The transverse-field Ising model on an 11-site fragment of the kagome lattice, at Γ = 1

With Pauli matrices on 11 sites, H = C − Γ Σ Xᵢ and C = Σ J ZᵢZⱼ over 14 bonds:
J = 1 on 1–2, 2–3, 2–4, 3–4, 4–5, 5–7, 5–8, 6–7, 6–10, 7–8, 7–10, 8–9, 8–11, 9–11
Bound the lowest energy E₀.

Bounds are rounded outwards (lower ones down, upper ones up), and the values g(b) are rounded down before they are summed. Errors come from the printed bounds.

C is least, −6, in 162 configurations, such as {1,4,6,8} down, which frustrates 2–3, 5–7, 7–10, 9–11. So −6 − 11×1 = −17 ≤ E₀ ≤ −11, the energy with every X = 1. Give each site half of its bonds' energy, of size at most ½Σ|J|. Xᵢ anticommutes with that, so E₀ ≥ −√(1² + 0.5²) − 5×√(1² + 1²) − 3×√(1² + 1.5²) − 2×√(1² + 2²) ≥ −18.070. That ignores frustration. Sharing out only 0.35C, and bounding the rest by C's minimum, E₀ ≥ −0.65×6 − √(1² + 0.175²) − 5×√(1² + 0.35²) − 3×√(1² + 0.525²) − 2×√(1² + 0.7²) ≥ −16.043.

No off-diagonal element is positive, so E₀ ≥ min Hψ/ψ over configurations, for any ψ > 0 (Barta). Take ψ = r^(C/2) with r = 0.71. If flipping site i raises C by 2bᵢ, then Hψ/ψ = Σ g(bᵢ) with g(b) = −b/2 − 0.71ᵇ, which is at least −2.255 at b = 4, −1.858 at 3, −1.505 at 2, −1.21 at 1, −1 at 0, −0.909 at −1, −0.984 at −2, −1.294 at −3, −1.936 at −4. The worst configuration at each value of C:
C | configurations | down spins of the worst | Hψ/ψ
−6 | 162 | {1,4,6,8} | g(4) + g(3) + g(2) + 3g(1) + 5g(0) ≥ −14.248
−4 | 324 | {2,6,8} | g(4) + g(3) + g(2) + g(1) + 5g(0) + 2g(−1) ≥ −13.646
−2 | 378 | {1,4,7} | g(4) + g(3) + 3g(1) + 3g(0) + 3g(−2) ≥ −13.695
0 | 432 | {2,6,9} | g(3) + 2g(2) + g(1) + 3g(0) + g(−1) + 2g(−2) + g(−3) ≥ −13.249
2 | 324 | {1,4,6} | g(3) + g(2) + 2g(1) + 2g(0) + g(−1) + 3g(−2) + g(−4) ≥ −13.58
4 | 216 | {2,6} | g(3) + g(2) + g(1) + 2g(0) + g(−1) + 3g(−2) + g(−3) + g(−4) ≥ −13.664
6 | 132 | {1,4} | g(3) + 2g(1) + g(0) + g(−1) + 4g(−2) + 2g(−4) ≥ −13.995
8 | 48 | {2} | g(3) + g(1) + g(0) + g(−1) + 4g(−2) + g(−3) + 2g(−4) ≥ −14.079
10 | 26 | {3} | g(2) + 3g(−1) + 4g(−2) + g(−3) + 2g(−4) ≥ −13.334
12 | 4 | {1} | g(1) + g(−1) + 5g(−2) + 2g(−3) + 2g(−4) ≥ −13.499
14 | 2 | {} | g(−1) + 5g(−2) + 3g(−3) + 2g(−4) ≥ −13.583
So Barta's bound is E₀ ≥ −14.248.

The eigenvector certifies −13.41462 ≤ E₀ ≤ −13.41461. It has mean X ≈ 0.85, and weight ≈ 0.45 on the 162 minima of C. Optimized Barta and Rayleigh bounds, with sizes counted after symmetry, and errors from that upper end relative to the 2.41461 that it gains below −11:
  log ψ ∝ C (1 parameter): −14.232 (34%) and −13.359 (2.3%)
  a weight per bond (9 parameters): −13.884 (19%) and −13.378 (1.5%)
  + ZᵢZⱼ at distance 2 (16 parameters, 0.1 s): −13.588 (7.2%) and −13.4103 (0.18%)
  + all ZᵢZⱼ (25 parameters, 0.1 s): −13.537 (5.1%) and −13.4129 (0.071%)
  + any function of each bᵢ (30 parameters, 0.2 s): −13.466 (2.1%) and −13.41421 (0.017%)
Minimizing ⟨H⟩ subject only to ⟨O†O⟩ ≥ 0 needs no enumeration. It gives −13.691 (11%; 82 moments) with O spanned by 1 and single Paulis, −13.691 (11%; 165 moments) with bond ZZ too and −13.4182 (0.15%; 864 moments, 0.7 s) with all bond strings.

The two simple lower bounds at other fields, each retuned, with wC shared out among the sites and the rest bounded by C's minimum:
Γ | w | anticommutation ≥ | r | Barta ≥ | E₀ ≤
0.25 | 0.1 | −8.52 | 0.492 | −7.73 | −7.35
3 | 1 | −36.13 | 0.863 | −34.60 | −34.01
10 | 1 | −111.00 | 0.9528 | −110.57 | −110.33